Closed-form bounds for a C₂₃H₁₇ radical with four hexagons in the Hubbard model

The molecule is C₂₃H₁₇, with the SMILES C=Cc1cccc2c1cc([CH]c1ccccc1)c1ccccc12. Its 23 carbons, numbered in that order, have one π orbital each, and the 26 bonds are 1–2–…–17, 18–19–20–21–22–23, 3–8, 7–23, 10–18, 12–17 and 18–23. The Hamiltonian is H = −t Σ hᵢⱼ + U Σ nᵢ↑nᵢ↓, where hᵢⱼ = Σσ (c†ᵢσ cⱼσ + h.c.) hops along a bond. Here t = 1 and U = 1, so energies are in units of t.

We bracket E₀, the lowest energy of this finite lattice model with 23 π electrons, from the bond graph and its spectrum. Working figures are rounded, while bounds come from interval arithmetic.

Bounds are rounded outwards (lower ones down, upper ones up), and working figures to the nearest. Gaps and percentages come from the printed bounds, and a percentage after “at least” is rounded down.

The graph is bipartite, with the 12 atoms 1, 3, 5, 7, 9, 11, 13, 15, 17, 18, 20 and 22 on one sublattice and 11 on the other, so by Lieb's theorem the ground state has spin 1/2. Its adjacency matrix A has one zero eigenvalue, and the others are ±x, where y = x² solves y¹¹ − 26y¹⁰ + 289y⁹ − … − 315 = 0. So x = 2.5048, 2.1537, 2.0366, 1.6803, 1.5020, 1.2800, 1.1479, 1 (twice), 0.7576 and 0.5751. Dropping the repulsion gives E₀ ≥ −2Σx ≥ −31.276.

Langer and Mattis's bound splits H − 5.75 by spin, into two copies of Tσ + 0.25Σsᵢ(nᵢσ − ½), where Tσ is one spin's hopping and sᵢ = 2nᵢ,−σ − 1 = ±1 is conserved. With s the diagonal matrix of those signs, each is at least −½tr√(A² + 0.0625 − 0.25(As + sA)). Changing sign on one sublattice reverses only the last term, so by concavity it can be dropped:
E₀ ≥ 5.75 − tr√(A² + 0.0625) ≈ 5.75 − 2(2.5172 + 2.1682 + 2.0519 + 1.6988 + 1.5227 + 1.3042 + 1.1748 + 2×1.0308 + 0.7978 + 0.6271) − 0.25 = −26.3486, and the certified bound is E₀ ≥ −26.349.

Counting closed walks avoids the eigenvalues. From tr A² = 52, Jensen's inequality gives E₀ ≥ 5.75 − 23√(52/23 + 0.0625) ≥ −29.308. The graph has 26 bonds, 36 two-bond paths, 51 three-bond paths, seven three-armed stars and four 6-cycles, so tr A⁴ = 2×26 + 4×36 = 196 and tr A⁶ = 2×26 + 12×36 + 6×51 + 12×7 + 12×4 = 922. The Gauss rule with these moments of y = x² has nodes at the roots of 902y² − 5507y + 4764, 1.0434 and 5.0619, with weights 16.0318 and 6.9682. It can only overestimate √(y + 0.0625), whose fourth derivative is negative, so E₀ ≥ −26.884, which recovers 82% of the 2.959 that Jensen lost.

For upper bounds, let the two spins fill the negative levels of −A with opposite staggered potentials ±Δ. At Δ = 0.05, with ω = √(x² + Δ²), each eigenvalue ±x contributes −x²/ω to the hopping energy and Δ/ω to the total staggered moment.

x | eigenvalues | ω | x²/ω | Δ/ω
2.5048 | 2 | 2.5053 | 2.5043 | 0.0200
2.1537 | 2 | 2.1543 | 2.1531 | 0.0232
2.0366 | 2 | 2.0372 | 2.0360 | 0.0245
1.6803 | 2 | 1.6810 | 1.6796 | 0.0297
1.5020 | 2 | 1.5028 | 1.5012 | 0.0333
1.2800 | 2 | 1.2810 | 1.2790 | 0.0390
1.1479 | 2 | 1.1490 | 1.1468 | 0.0435
1.0000 | 4 | 1.0012 | 0.9988 | 0.0499
0.7576 | 2 | 0.7592 | 0.7560 | 0.0659
0.5751 | 2 | 0.5773 | 0.5729 | 0.0866
0.0000 | 1 | 0.0500 | 0.0000 | 1.0000

The hopping energy is −31.2530, and the moment per atom is m = 0.08396. Each atom's double occupancy is (1 − mᵢ²)/4, and uneven moments only lower the total, so this spin-density wave's repulsion is at most 5.75(1 − m²) ≈ 5.7095, and E₀ ≤ −25.543. A self-consistent unrestricted determinant reaches −25.579, with |n↑ − n↓| = 0.40 (11), 0.25 (9), 0.10 (13, 15, 17), 0.07 (1), 0.06 (3, 5, 7), 0.05 (10), 0.03 (8, 12, 14, 16), 0.02 (2, 4, 6, 18, 20, 22) and 0.01 (19, 21, 23) on the atoms in brackets.

A product of singlets puts the six-electron ground state on the hexagons {3, 4, 5, 6, 7, 8}, {12, 13, 14, 15, 16, 17} and {18, 19, 20, 21, 22, 23} (at most −6.6011 each) and the two-electron one on 1–2 and 10–11 (0.5 − √4.25 = −1.5616 each), and leaves one electron on atom 9. The other six bonds average to zero, so E₀ ≤ −22.926.

With the unrestricted determinant, −26.349 ≤ E₀ ≤ −25.579, a gap of 3.0% of that state's binding energy from separate atoms. A matrix-product state of bond dimension 200 reaches −25.932, so at least 45% of that gap is on the upper side. Redoing the closed-form constructions at other U gives:

U | E₀ ≥ | ≤ spin-density wave | ≤ product of singlets | gap to the best of these
0.5 | −28.671 | −28.406 | −25.356 | 0.93%
2 | −22.461 | −19.884 | −18.700 | 13%
4 | −16.967 | −11.966 | −12.662 | 34%
8 | −10.970 | −6.353 | −7.088 | 55%
16 | −6.165 | −3.231 | −3.673 | 68%